# Onsager's bound, improved by the squares of the random-phase approximation: 8 electrons in 6 orbitals of thioformamide

Thioformamide (CH₃NS, SMILES NC=S). It lies in the xy plane. Bond lengths in Å: N–C 1.34; C–S 1.63; C–H6 1.09. We keep 8 electrons in 6 localized RHF/cc-pVDZ orbitals, and freeze the other 24. Filled in the mean field: 1 = σ(C–H6), 2 = πz(N–C), 3 = πz(C–S), 4 = p(S). Empty: 5 = πz*(N–C–S), 6 = σ*(C–H6).

H = Σ h_pq E_pq + ½ Σ (pq|rs) (E_pq E_rs − δ_qr E_ps), where E_pq = a†_p↑ a_q↑ + a†_p↓ a_q↓. It is defined by these rounded integrals, in millihartree, with h_pq = h_qp and (pq|rs) = (qp|rs) = (rs|pq). Any others are zero.
h11 = −3143, h22 = −2586, h33 = −2593, h44 = −2437, h55 = −2564, h66 = −2213, h14 = 60, h16 = −270, h23 = −139, h25 = 139, h35 = 185, h46 = 42
(11|11) = 716, (11|22) = 307, (11|33) = 297, (11|44) = 245, (11|55) = 428, (11|66) = 645, (22|22) = 584, (22|33) = 243, (22|44) = 210, (22|55) = 378, (22|66) = 303, (33|33) = 415, (33|44) = 381, (33|55) = 361, (33|66) = 295, (44|44) = 455, (44|55) = 303, (44|66) = 246, (55|55) = 467, (55|66) = 419, (66|66) = 637
(12|12) = 5, (13|13) = 8, (14|14) = 4, (15|15) = 32, (16|16) = 154, (23|23) = 11, (24|24) = 1, (25|25) = 75, (26|26) = 3, (34|34) = 20, (35|35) = 86, (36|36) = 5, (45|45) = 6, (46|46) = 7, (56|56) = 22
(11|14) = 15, (11|16) = 15, (11|23) = 37, (11|25) = −59, (11|35) = −103, (11|46) = −32, (22|16) = 52, (22|23) = 2, (22|25) = 101, (22|35) = −72, (22|46) = −11, (33|14) = −10, (33|16) = 49, (33|23) = 2, (33|25) = −47, (33|35) = 28, (33|46) = 7, (44|14) = −11, (44|16) = 30, (44|23) = −8, (44|25) = −33, (44|35) = 57, (44|46) = 20, (55|14) = −5, (55|16) = 98, (55|23) = 28, (55|25) = −38, (55|35) = −76, (55|46) = −10, (66|14) = 12, (66|23) = 36, (66|25) = −56, (66|35) = −98, (66|46) = −33
(12|13) = 6, (12|15) = −11, (12|26) = 3, (12|36) = 4, (12|56) = −8, (13|15) = −16, (13|26) = 4, (13|34) = −2, (13|36) = 5, (13|56) = −11, (14|16) = −12, (14|25) = 2, (14|35) = −1, (14|46) = −1, (15|26) = −8, (15|34) = 1, (15|36) = −11, (15|45) = 1, (15|56) = 24, (16|23) = 13, (16|25) = −21, (16|35) = −34, (16|46) = 6, (23|25) = −17, (23|35) = −25, (23|46) = −5, (24|34) = −2, (24|45) = −1, (25|35) = 9, (25|46) = 1, (26|34) = −1, (26|36) = 4, (26|56) = −8, (34|36) = 1, (34|45) = 10, (34|56) = 2, (35|46) = 16, (36|45) = 1, (36|56) = −10, (45|56) = 1

Proved bounds are rounded outwards, the gaps between them come from the printed numbers, and a number after “at most” is rounded up. Means, estimates and other approximate numbers below are rounded one at a time, so a list of them can miss its exact total in the last digit, and one that shows as zero may just be small. The bounds and gains that are used to compare choices come from unrounded coefficients, so a proof with rounded ones can differ from them. Choices that are combined are tuned again together, so their gains do not simply add.

The aim is to bound the lowest energy E of 8 electrons from below, by writing H as nonnegative operators plus a one-electron operator. Write E12 for E_pq with p = 1 and q = 2, n1 = E11, T12 = E12 + E21 and |A|² = A†A.

## The repulsion as a sum of squares

Measure the densities from their mean-field values: δn1 = n1 − 2, δn2 = n2 − 2, δn3 = n3 − 2, δn4 = n4 − 2, δn5 = n5 and δn6 = n6. Let X_pq be δn_p for p = q and T_pq for p < q, and W = ½ Σ (pq|rs) X_pq X_rs, summed over p ≤ q and r ≤ s. Then H − W = Σ h_pq E_pq + J − S. Here J is the mean field's Hartree potential less its Hartree energy, and S = ½ Σ (pr|rq) E_pq is the self-interaction:
J = −11072 + 3130 n1 + 2688 n2 + 2672 n3 + 2582 n4 + 2940 n5 + 2978 n6 − 12 T14 + 292 T16 + 66 T23 − 76 T25 − 180 T35 − 32 T46
S = 459.5 n1 + 339.5 n2 + 272.5 n3 + 246.5 n4 + 344 n5 + 414 n6 + 4.5 T14 + 23 T16 + 10.5 T23 + 9 T25 − 40.5 T35 − 11.5 T46

With exact Coulomb integrals W would be a sum of squares, but with these rounded ones, completing squares in the order δn1, δn2, δn3, δn4, δn5, δn6, T12, T13, T14, T15 gives the last of them the weight −1.0. A numerical search for a cheap repair leads us to add 1.5 T13² + 0.5 T26² + 0.5 T36² to W, and take it off again with T13² ≤ 8 − 2 n1 − 2 n3, T26² ≤ 4 and T36² ≤ 4. These hold because T_pq² is at most 0, 1, 4, 1 and 0 when orbitals p and q hold 0, 1, 2, 3 and 4 electrons.

Completing the square in each X in turn (a Cholesky factorization) writes W as a sum of squares of Hermitian operators, whose weights are all positive: δn1 358, δn2 226, δn3 131, δn4 52, δn5 28, δn6 25, T12 2.5, T13 1.9, T14 1.3, T15 2.9, T16 33, T23 1.6, T24 0.50, T25 2.4, T26 0.97, T34 7.3, T35 2.3, T36 0.59, T45 0.032, T46 0.32, T56 0.67. Dropping W, as Onsager did, leaves
H ≥ −11088 − 469.5 n1 − 237.5 n2 − 190.5 n3 − 101.5 n4 + 32 n5 + 351 n6 + 43.5 T14 − T16 − 83.5 T23 + 54 T25 + 45.5 T35 + 21.5 T46
A one-electron operator is least when the lowest eigenvectors of its matrix are filled with two electrons each. Its eigenvalues, rounded down, are −474.6, −315.1, −127.4, −97.5, 46.4 and 352, so E ≥ −11088 − 2·474.6 − 2·315.1 − 2·127.4 − 2·97.5 = −13117.2. Here and below, weights and slacks are shown rounded, but the weights' signs and the bounds on the eigenvalues were checked in exact arithmetic.

## A trial state

H is small enough to diagonalize numerically, so we use the ground state and its energy to choose a short trial state, allowing up to seven configurations and 26 determinants in all. For an upper bound, mix these configurations, where |22↑2↓0⟩ means a†_1↑ a†_1↓ a†_2↑ a†_2↓ a†_3↑ a†_4↑ a†_4↓ a†_5↓ acting on the vacuum, and so on:
φ1 = |222200⟩
φ2 = |022202⟩
φ3 = |220220⟩
φ4 = |202220⟩
φ5 = |↑2↑2↓↓⟩ − 2|↑2↓2↑↓⟩ + |↑2↓2↓↑⟩ + |↓2↑2↑↓⟩ − 2|↓2↑2↓↑⟩ + |↓2↓2↑↑⟩
φ6 = |22↑2↓0⟩ − |22↓2↑0⟩
φ7 = |↑↑22↓↓⟩ − 2|↑↓22↑↓⟩ + |↑↓22↓↑⟩ + |↓↑22↑↓⟩ − 2|↓↑22↓↑⟩ + |↓↓22↑↑⟩
The determinant |222200⟩ has the energy −2·3143 − 2·2586 − 2·2593 − 2·2437 + 716 + 584 + 415 + 455 + 4·307 + 4·297 + 4·245 + 4·243 + 4·210 + 4·381 − 2·5 − 2·8 − 2·4 − 2·11 − 2·1 − 2·20 = −12714. By the Slater–Condon rules, the lower triangle of ⟨φi|H + 12714|φj⟩ is
φ1: 0
φ2: 154, 1765
φ3: 86, 0, 714
φ4: 75, 0, 11, 1041
φ5: −204, −138, −138, 0, 15072
φ6: 0, 0, −208, 34, 294, 726
φ7: −126, −78, 0, −78, 846, −78, 16164
Take ψ = 200 φ1 − 17 φ2 − 24 φ3 − 13 φ4 + 2 φ5 − 7 φ6 + φ7. Then ⟨ψ|H + 12714|ψ⟩ = −1300376 and ⟨ψ|ψ⟩ = 41192, so E ≤ −12714 − 1300376/41192 ≤ −12745.5.

## Where the slack is

Dropping W treats every X as if it could stay at zero. But in |222200⟩ a transition density T_ia, from an orbital i to an emptier orbital a, has ⟨T_ia²⟩ = n_i − n_a, so the loss should be near ½ Σ (n_i − n_a)(ia|ia) = 32 + 154 + 75 + 3 + 86 + 5 + 6 + 7 = 368. The bounds are in fact about 371.7 apart, of which ⟨W⟩ in ψ is 321.7, and 47.9 is the one-electron operator's mean in ψ above its minimum. Making W positive costs 2.1.

## Squares that nearly vanish on the ground state

The de-excitation E_ia gives zero on the mean-field state, so a square built around it wastes little. With a little T_ia added, w E_ia + c T_ia = (w + c) E_ia + c E_ai has the form of an annihilation operator of the random-phase approximation. For any C = Σ c_pq X_pq and w > 0,
|w E_ia + C|²/w = w E_ai E_ia + ½ (T_ia C + C T_ia) + C²/w + ½ [E_ai − E_ia, C].
The two middle terms come out of W. The commutator is a one-electron operator, by [E_pq, E_rs] = δ_qr E_ps − δ_ps E_rq. The first term has to be paid for by the gap between the two orbitals' levels, which are the coefficients of n_i and n_a in the bound on H above. The operator E_ai E_ia is at most 2, and vanishes if a is empty or i is full, so for any split w = u + v with u, v ≥ 0,
2u (2 − n_i) + 2v n_a − w E_ai E_ia ≥ 0.
Subtracting this from H raises level i by 2u and lowers level a by 2v. For an estimate take C = c T_ia alone. It uses up the term ½ K T_ia² of W, where K = (ia|ia), when c + c²/w = K/2, and its commutator c (n_a − n_i) then gains c for each electron that i has more than a. The levels meet when 2w + 2c reaches their gap Δ, which gives c = KΔ/(2K + 2Δ).

| excitation i → a | K | Δ | c | w | estimated gain |
| --- | --- | --- | --- | --- | --- |
| 1 → 5 | 32 | 501.5 | 15 | 236 | 30 |
| 1 → 6 | 154 | 820.5 | 65 | 345 | 130 |
| 2 → 5 | 75 | 269.5 | 29.3 | 105 | 59 |
| 2 → 6 | 3 | 588.5 | 1.5 | 293 | 3 |
| 3 → 5 | 86 | 222.5 | 31 | 80 | 62 |
| 3 → 6 | 5 | 541.5 | 2.5 | 268 | 5 |
| 4 → 5 | 6 | 133.5 | 3 | 64 | 6 |
| 4 → 6 | 7 | 452.5 | 3.4 | 223 | 7 |

Excitations that share an orbital have to share its distance from the Fermi level, so begin with the best set that share none, leaving out any that gains under a tenth as much as the largest. That is 1 → 6 and 3 → 5, for an estimated gain of 192. Once T_ia² is used up, W can stay positive only if its other terms with T_ia go too. So each further X_pq enters C with about (ia|pq)/(1 + 2c/w), less whatever any other squares already take of that coupling. Since all the levels have to fit around one Fermi level, we take w and its split into u and v from a numerical optimization of every coefficient, and then tune them to suit this rule for C.

For 1 → 6 take u = 200 and v = 94:
800 − 400 n1 + 188 n6 − 294 E61E16 ≥ 0
|294 E16 + C16|²/294 ≥ 0, with C16 = 62.9 T16 + 6 δn1 + 33 δn2 + 36 δn3 + 24 δn4 + 65 δn5 − 5 δn6 − 8 T14 + 8 T23 − 14 T25 − 18.1 T35 + 5 T46
½ [E61 − E16, C16] = −62.9 n1 + 62.9 n6 − 2.5 T14 + 5.5 T16 − 4 T46

For 3 → 5 take u = 72 and v = 0:
288 − 144 n3 − 72 E53E35 ≥ 0
|72 E35 + C35|²/72 ≥ 0, with C35 = 29.5 T35 − 56 δn1 − 37 δn2 + 18 δn3 + 33 δn4 − 37 δn5 − 54 δn6 − T14 − 4.4 T16 − 13 T23 + 4 T25 + 9 T46
½ [E53 − E35, C35] = −29.5 n3 + 29.5 n5 − 2 T23 − 6.5 T25 + 27.5 T35

Subtract all these nonnegative operators from H. An exact Cholesky factorization confirms that what remains of W is still a sum of squares. Its terms in the T_ia² are roughly
16 T15² + 0.37 T16² + 37 T25² + 2.0 T26² + 0.30 T35² + 3.0 T36² + 3.0 T45² + 2.3 T46²
Dropping it leaves
H ≥ −12176 − 6.6 n1 − 237.5 n2 − 17 n3 − 101.5 n4 + 2.5 n5 + 100.1 n6 + 46 T14 − 6.5 T16 − 81.5 T23 + 60.5 T25 + 18 T35 + 25.5 T46
Its eigenvalues, rounded down, are −278.6, −123.2, 9.4, 11.9, 17.1 and 103.2, so E ≥ −12176 − 2·278.6 − 2·123.2 + 2·9.4 + 2·11.9 = −12937.

The lower bound is at most 191.5 below the upper bound. Evaluating each nonnegative part in ψ shows where that slack lies.

| part | slack |
| --- | --- |
| the bound on E61E16 | 4.3 |
| the square for 1 → 6 | 8.4 |
| the bound on E53E35 | 2.1 |
| the square for 3 → 5 | 15.2 |
| making W positive | 2.1 |
| what remains of W | 121.3 |
| the one-electron part | 38.1 |

## What to add next

- A square for another excitation takes its exchange integral out of W, but competes for the same gaps.
- The bound on E_ai E_ia is loose when both electrons have moved from i to a. Squares of pair operators can put that slack to use. A plain square leaves a loss of K − 2c = K²/(K + Δ), which is roughly twice the pair's true correlation energy, so they should win back about half of that.
- Any sum q of the δn is an integer, so q(q + 1) ≥ 0 and q(q − 1) ≥ 0. Subtracting a multiple of the first spends some of W to lower those orbitals' levels, and of the second to raise them, which can leave more room for u and v.
- A leftover term in T_ia lets the one-electron part mix i and a without paying any repulsion. Centring the squares on another density adds that density's potential, which can cancel the term.

With every coefficient optimized numerically, the inequalities used so far would give about −12935.0. The table has a selection of candidates. Of the other excitations, we try only the five with the largest estimated gains. The last column is how much each candidate would add to that, optimized in the same way (computed, not proved).

| candidate | evidence | gain |
| --- | --- | --- |
| a square for 1 → 5 | what remains of W's T15² term is 31 in ψ, and level 5 is now 9 above level 1 | 14.9 |
| a square for 2 → 5 | what remains of W's T25² term is 63 in ψ, and level 5 is now 240 above level 2 | 52.1 |
| a square for 3 → 6 | what remains of W's T36² term is 6 in ψ, and level 6 is now 117 above level 3 | 3.5 |
| a square for 4 → 5 | what remains of W's T45² term is 6 in ψ, and level 5 is now 104 above level 4 | 2.4 |
| a square for 4 → 6 | what remains of W's T46² term is 5 in ψ, and level 6 is now 202 above level 4 | 11.8 |
| pair squares for 1 → 6 | ½ K²/(K + Δ) ≈ 12.2 | 10.5 |
| pair squares for 3 → 5 | ½ K²/(K + Δ) ≈ 12.0 | 3.8 |
| a downward shift of levels 1 and 6 | now at −7 and 100 | 0.0 |
| an upward shift of levels 3 and 5 | now at −17 and 3 | 1.6 |
| new centres | T25 has the coefficient 61, and level 5 is now 240 above level 2 | 18.3 |

Go through the best candidates in order of gain, keeping each that still adds enough to those already kept, up to three now and two more in a second and last round. What counts as enough is set afresh in each round, from its best gain and the distance to the upper bound. Take a square for 2 → 5, new centres and a square for 1 → 5, for a bound of about −12841.9.

After that the others would add: a square for 3 → 6, 3.3; a square for 4 → 5, 3.3; a square for 4 → 6, 9.8; pair squares for 1 → 6, 10.8; pair squares for 3 → 5, 7.3; a downward shift of levels 1 and 6, 0.0; an upward shift of levels 3 and 5, 2.0.

Take pair squares for 1 → 6 as well, for a bound of about −12831.1.

## The improved proof

Start again from Onsager's form of H, with new weights and with operators D in place of the C. The weights are found as before, and the D follow the same rule as the C. With that rule and the rounding, the proof can fall short of the optimized bound.

With the pair operator P_p = a_p↓ a_p↑, the bound on E_ai E_ia still holds after subtracting 2u |P_i†|² + 2v |P_a|². Put in their place 2u |P_i† + t P_a†|² + 2v |P_a + t P_i|², which nearly vanish if −t is near the amplitude for moving the pair from i to a. Since 2 (P_a†P_i + P_i†P_a) = T_ia² − 2 E_ai E_ia + n_a − n_i, 2|P_i|² ≤ n_i and 2|P_a†|² ≤ 2 − n_a, that gives
2u (2 − n_i) + 2v n_a + ½ s (T_ia² + n_a − n_i) + u t² (2 − n_a) + v t² n_i − w E_ai E_ia ≥ 0,
where s = 2 (u + v) t and w = u + v + s. We round u t² and v t² up.

For 1 → 6 take u = 98, v = 151 and s = 57, so that t ≈ 0.11:
394.6 − 222.5 n1 + 329.2 n6 + 28.5 T16² − 306 E61E16 ≥ 0
|306 E16 + D16|²/306 ≥ 0, with D16 = 42.2 T16 + 4.6 δn1 + 40.9 δn2 + 38.6 δn3 + 25.5 δn4 + 72.3 δn5 − 6.9 δn6 − 9.5 T14 + 8.4 T23 − 12.5 T25 − 20.9 T35 + 5.6 T46
½ [E61 − E16, D16] = −42.2 n1 + 42.2 n6 − 2.8 T14 + 5.75 T16 − 4.75 T46

For 3 → 5 take u = 51 and v = 0:
204 − 102 n3 − 51 E53E35 ≥ 0
|51 E35 + D35|²/51 ≥ 0, with D35 = 27 T35 − 48.7 δn1 − 34.1 δn2 + 16.9 δn3 + 29.9 δn4 − 31.5 δn5 − 47 δn6 − 1.1 T14 − 3.5 T16 − 11.3 T23 + 1.7 T25 + 8.1 T46
½ [E53 − E35, D35] = −27 n3 + 27 n5 − 0.85 T23 − 5.65 T25 + 24.2 T35

For 2 → 5 take u = 65 and v = 0:
260 − 130 n2 − 65 E52E25 ≥ 0
|65 E25 + D25|²/65 ≥ 0, with D25 = 26.2 T25 − 30.6 δn1 + 58.9 δn2 − 24.8 δn3 − 18.2 δn4 − 16.6 δn5 − 29.6 δn6 + 0.7 T14 − 2.7 T16 − 8.6 T23 + 2.1 T35 + 0.5 T46
½ [E52 − E25, D25] = −26.2 n2 + 26.2 n5 − 1.05 T23 + 37.75 T25 − 4.3 T35

For 1 → 5 take u = 56 and v = 0:
224 − 112 n1 − 56 E51E15 ≥ 0
|56 E15 + D15|²/56 ≥ 0, with D15 = 12.9 T15 − 7.5 T12 − 10.9 T13 − 5.5 T26 + 0.7 T34 − 7.5 T36 + 0.7 T45 + 16.4 T56
½ [E51 − E15, D15] = −12.9 n1 + 12.9 n5 − 0.35 T14 − 8.2 T16 − 3.75 T25 − 5.45 T35

To recentre, replace each X by X − x in the D and in what remains of W, and each E_ia in its square by E_ia − x_ia/2. These squares stay nonnegative, and the commutators don't change. The x are tuned numerically along with the weights, and x_ia tends to have the opposite sign to the leftover coefficient of T_ia:
−0.02 for δn1, −0.08 for δn2, −0.12 for δn3, −0.04 for δn4, 0.24 for δn5, 0.02 for δn6, −0.02 for T14, −0.08 for T16, 0.2 for T23, −0.1 for T25, −0.48 for T46
The old squares minus the new ones is linear in the X, and joins the one-electron part. It is Σ (pq|rs) x_pq (X_rs − ½ x_rs) + ½ Σ (w − 2s) x_ia (T_ia − ½ x_ia). That comes to
−85.5253 + 58.46 n1 − 2.22 n2 + 0.14 n3 − 18.06 n4 + 32.68 n5 + 59.32 n6 + 1.54 T14 − 5.96 T16 + 11.88 T23 − 23.17 T25 − 28.86 T35 − 8.1 T46

Subtract all these nonnegative operators from H. An exact Cholesky factorization confirms that what remains of W is still a sum of squares. Its terms in the T_ia² are roughly
0.13 T15² + 0.13 T16² + 0.17 T25² + 1.5 T26² + 0.21 T35² + 2.0 T36² + 3.0 T45² + 2.1 T46²
Dropping it leaves
H ≥ −12256.1253 − 21.44 n1 − 83.52 n2 − 61.36 n3 − 119.56 n4 − 1.42 n5 + 38.92 n6 + 48.19 T14 − 4.51 T16 − 69.72 T23 + 2.48 T25 + 2.19 T35 + 18.15 T46
Its eigenvalues, rounded down, are −143.2, −141.2, −1.9, −1.9, −1.4 and 40.9, so E ≥ −12256.1253 − 2·143.2 − 2·141.2 − 2·1.9 − 2·1.9 = −12832.5253.

The lower bound is at most 87.1 below the upper bound. Evaluating each nonnegative part in ψ shows where that slack lies.

| part | slack |
| --- | --- |
| the bound on E61E16 | 0.8 |
| the square for 1 → 6 | 2.7 |
| the bound on E53E35 | 1.5 |
| the square for 3 → 5 | 19.2 |
| the bound on E52E25 | 0.5 |
| the square for 2 → 5 | 16.1 |
| the bound on E51E15 | 1.7 |
| the square for 1 → 5 | 9.0 |
| making W positive | 2.1 |
| what remains of W | 25.3 |
| the one-electron part | 8.0 |
| rounding of the total and of the rows above | 0.2 |

## Result

So, rounding outwards, −12832.6 ≤ E ≤ −12745.5 is proved for this Hamiltonian. The window is 87.1 millihartree wide, against the 31.5 by which the upper bound lies below the mean-field determinant. Diagonalizing in floating point gives E ≈ −12747.8, which isn't part of the proof.